Weighted clusters for the spin-1/2 Heisenberg model in a field on a 2/9-depleted simple cubic lattice, J = (0.5, 1, 0.4), h = 2

Spins 1/2 sit on an infinite simple cubic lattice with 2/9 of its sites removed. Its 3D cell has seven sites (A, B1 to B6), and B2(1,0,0) is B2 shifted by (1,0,0) cells. Each cell's 15 bonds form three symmetry classes:
class 1, J₁ = 0.5: A–B1, A–B2(1,0,0), A–B3, A–B4(1,0,0), A–B5(1,0,0), A–B6 (making six-arm stars)
class 2, J₂ = 1: B1–B2, B1–B5, B2–B3, B3–B4, B4–B6, B5–B6 (making hexagons)
class 3, J₃ = 0.4: B1–B4(0,1,1), B2–B6(0,0,1), B3–B5(0,−1,0) (making dimers)
H = Σ J Sᵢ·Sⱼ − h Σ Sᶻᵢ counts each bond once, with h = 2 and ħ = 1. Bound the ground-state energy per site, e.

Bounds are rounded outwards (lower ones down, upper ones up), and the levels in the term-by-term sum down. Unless stated otherwise, gaps and percentages come from the printed numbers.

Let c₁, c₂, c₃ be the means of ⟨S·S⟩ over each class and m(A), m(B) those of ⟨Sᶻ⟩ over each letter's sites. Then e = (3/7)c₁ + (6/7)c₂ + (6/35)c₃ − (2/7)m(A) − (12/7)m(B). Let each bond take the field (2/3)|J| from an A site and (20/29)|J| from a B site. One bond splits by its total Sᶻ, with levels −0.125 ± √(0.25² + (1/174)²), −149/696, 323/696 in class 1; −0.75, 0.25, −51/116, 109/116 in class 2; −0.3, 0.1, −51/290, 109/290 in class 3. Term by term, e ≥ −(6/7) × 0.3751 − (6/7) × 0.75 − (3/7) × 0.3 > −1.0930.

Any state bounds e from above. These repeat a unit along the given cell vectors, perhaps with commuting or disjoint gates on top, so that interval arithmetic can evaluate them on the infinite lattice.
optimized unit | repeated by | e ≤
14 unentangled spins | (2,0,0) (0,1,0) (0,0,1) | −0.7074
14 spins with 30 commuting gates exp(−iθSᶻSᶻ), one a bond, in local axes | (2,0,0) (0,1,0) (0,0,1) | −0.7393
two 14-site clusters | (2,0,1) (2,0,−1) (0,1,0) | −0.7452
one 14-site cluster joined by three 4-site and one 2-site gate | (2,0,0) (0,1,0) (0,0,1) | −0.7493

For Anderson's cluster bound, spread one cell's total couplings, 3 for c₁, 6 for c₂, 1.2 for c₃, −2 for m(A) and −12 for m(B), over the matching terms in a cluster, to make an operator W. Averaged over its symmetry copies, ⟨W⟩ = 7e in the ground state, so e ≥ λ/7 for its lowest eigenvalue λ. The weights can be tuned, and other terms added with weights that cancel over equivalent places, since neither changes that average. These are five of 38 clusters tried with tuned weights, each the best trade-off of bound and simplicity in its size range, except IV, picked as a weaker contrast:
I, B1 with its four neighbours and two further sites: B1, A, B4(0,1,1), B2, B5, B3, B6
II, a square with five of its ten neighbours: A, B1, B2, B3, B6, B4, B5, B5(0,−1,0), B4(0,1,1)
III, a hexagon with six of its twelve neighbours: A, B1, B2, A(−1,0,0), B4, B6, B3, B5, B2(0,0,−1), B6(0,0,1), B1(0,−1,−1), B4(0,1,1)
IV, a class-2 hexagon with three of its eight neighbours and three further sites: B1, B2, B3, B4, B6, B5, B2(0,0,−1), B5(0,−1,0), B4(0,1,1), A(−1,−1,0), A(−1,0,−1), A(−1,1,1)
V, a class-2 hexagon with its eight neighbours: B1, B2, B3, B4, B6, B5, A, A(−1,0,0), B2(0,0,−1), B3(0,1,0), B5(0,−1,0), B6(0,0,1), B1(0,−1,−1), B4(0,1,1)

The table has certified lower bounds on e, with the number of free weights in brackets. The gap is from a row's best bound to the best trial state's energy, relative to that energy's magnitude, 0.7493.
cluster | sites | bonds by class | equal weights | tuned weights | added pair terms | added three-site terms | gap | seconds
I | 7 | 3+4+1 | −0.8664 | −0.7928 (5) | −0.7892 (13) | −0.7891 (34) | 5.3% | 0.8
II | 9 | 3+6+2 | −0.9073 | −0.7855 (7) | −0.7825 (27) | −0.7815 (116) | 4.3% | 3
III | 12 | 6+6+4 | −0.9467 | −0.7729 (4) | −0.7716 (18) | −0.7710 (101) | 2.9% | 19
IV | 12 | 3+6+3 | −0.8566 | −0.8514 (2) | −0.8507 (4) | −0.8505 (13) | 14% | 3
V | 14 | 6+6+6 | −1.0203 | −0.7698 (1) | none free | not run | 2.7% | 8
On V, tuned weights close 92% of the gap from −1.0203 and added pair terms none. The 9 sites of II beat the 12 of IV by 0.069.

Number the sites of III from 1 to 12. Each row's terms share its weight evenly.
for | terms | equal weight | mean in a ground state of that W | tuned weight
c₁ | 1–2, 1–6, 3–4, 4–5 | 2 | −0.236 | 2.1
c₁ | 1–7, 4–8 | 1 | −0.206 | 0.9
c₂ | 2–3, 5–6 | 2 | −0.423 | 2.2
c₂ | 2–8, 3–7, 5–7, 6–8 | 4 | −0.398 | 3.8
c₃ | 2–12, 3–10, 5–11, 6–9 | 1.2 | −0.023 | 1.2
m(A) | 1, 4 | −2 | 0.302 | −2
m(B) | 2, 3, 5, 6 | −4.8 | 0.050 | −8.1
m(B) | 7, 8 | −2.4 | 0.108 | −3.3
m(B) | 9, 10, 11, 12 | −4.8 | 0.495 | −0.6
Equal weights let m(B) be 0.050 on site 2 but 0.495 on the equivalent site 9. Tuning gives these two terms the weights −2.0 and −0.15, and both means become 0.252 in a mixture of the tuned W's lowest states. For total Sᶻ = 1, 2, 3, 4, 5, W's lowest levels are −5.2858, −5.3711, −5.4110, −5.4036, −5.1250, and no other sector goes below the least of them. With these rounded weights, interval Cholesky factorization proves W ≥ −5.4110, so e ≥ −0.7730. The table's −0.7729 comes from a separate certificate, with the weights tuned to seven decimals.

That optimum still tells apart operators that the lattice makes equivalent. Added terms equalize the sets (a), (b) and (c) in turn, each the best of up to four tried, using three of the 14 further free weights.
set | added terms | mean just before its turn | weight
(a) | SˣSˣ + SʸSʸ on 2–6, 3–5 | 0.166 | −0.65
(a) | SˣSˣ + SʸSʸ on 2–7, 3–8, 5–8, 6–7 | 0.173 | 0.65
(b) | SˣSˣ + SʸSʸ on 1–3, 1–5, 2–4, 4–6 | 0.171 | −0.56
(b) | SˣSˣ + SʸSʸ on 1–8, 4–7 | 0.178 | 0.56
(c) | SˣSˣ + SʸSʸ on 2–10, 3–12, 5–9, 6–11 | 0.157 | −0.37
(c) | SˣSˣ + SʸSʸ on 7–10, 7–11, 8–9, 8–12 | 0.167 | 0.37
The nine earlier weights are now 2.51, 0.49, 2.74, 3.26, 1.2, −2, −9.28, −2.12, −0.6. With this rounding, W ≥ −5.4047, so e ≥ −0.7721, a gain of 0.0009. With unrounded weights, the three steps bring 35%, 28% and 37% of the gain. The table's −0.7716 comes from a separate certificate, with all 18 free weights tuned to seven decimals.

The best lower bound is the table's entry for V with tuned weights, whose certificate isn't printed. So −0.7698 ≤ e ≤ −0.7493, which is 0.0419 to 0.0624 below the unentangled state's −0.7074. Diagonalizing 14 sites with periods (2,0,0) (0,1,0) (0,0,1) gives an uncertified −0.7658.
uncertified mean | optimum of cluster V | best trial state | difference × coefficient in e
c₁ | −0.1338 | −0.0822 | 0.0221
c₂ | −0.1889 | −0.1731 | 0.0135
c₃ | −0.1115 | −0.0795 | 0.0055
m(A) | 0.3027 | 0.3239 | −0.0061
m(B) | 0.2595 | 0.2681 | −0.0147
The last column adds up to 0.0203, which differs from cluster V's gap of 0.0205 owing to rounding.

Retuning cluster III, without added terms, at other values of h gives these bounds, beside some of its uncertified means:
h | e ≥ | m(A) | m(B)
0.5 | −0.5482 | 0.02 | 0.04
1 | −0.5845 | 0.14 | 0.10
1.5 | −0.6588 | 0.24 | 0.18
2.5 | −0.9263 | 0.36 | 0.35
3 | −1.1358 | 0.50 | 0.50
4 | −1.6358 | 0.50 | 0.50
Used as a trial state at another h, the original ground state has energy e + (−(1/7)m(A) − (6/7)m(B))(h − 2), which can't be below that row's bound. Since e ≤ −0.7493, h = 2.5 gives (1/7)m(A) + (6/7)m(B) ≤ (−0.9263 + 0.7493)/(−0.5) ≤ 0.354 and h = 1.5 gives (1/7)m(A) + (6/7)m(B) ≥ (−0.6588 + 0.7493)/0.5 ≥ 0.181.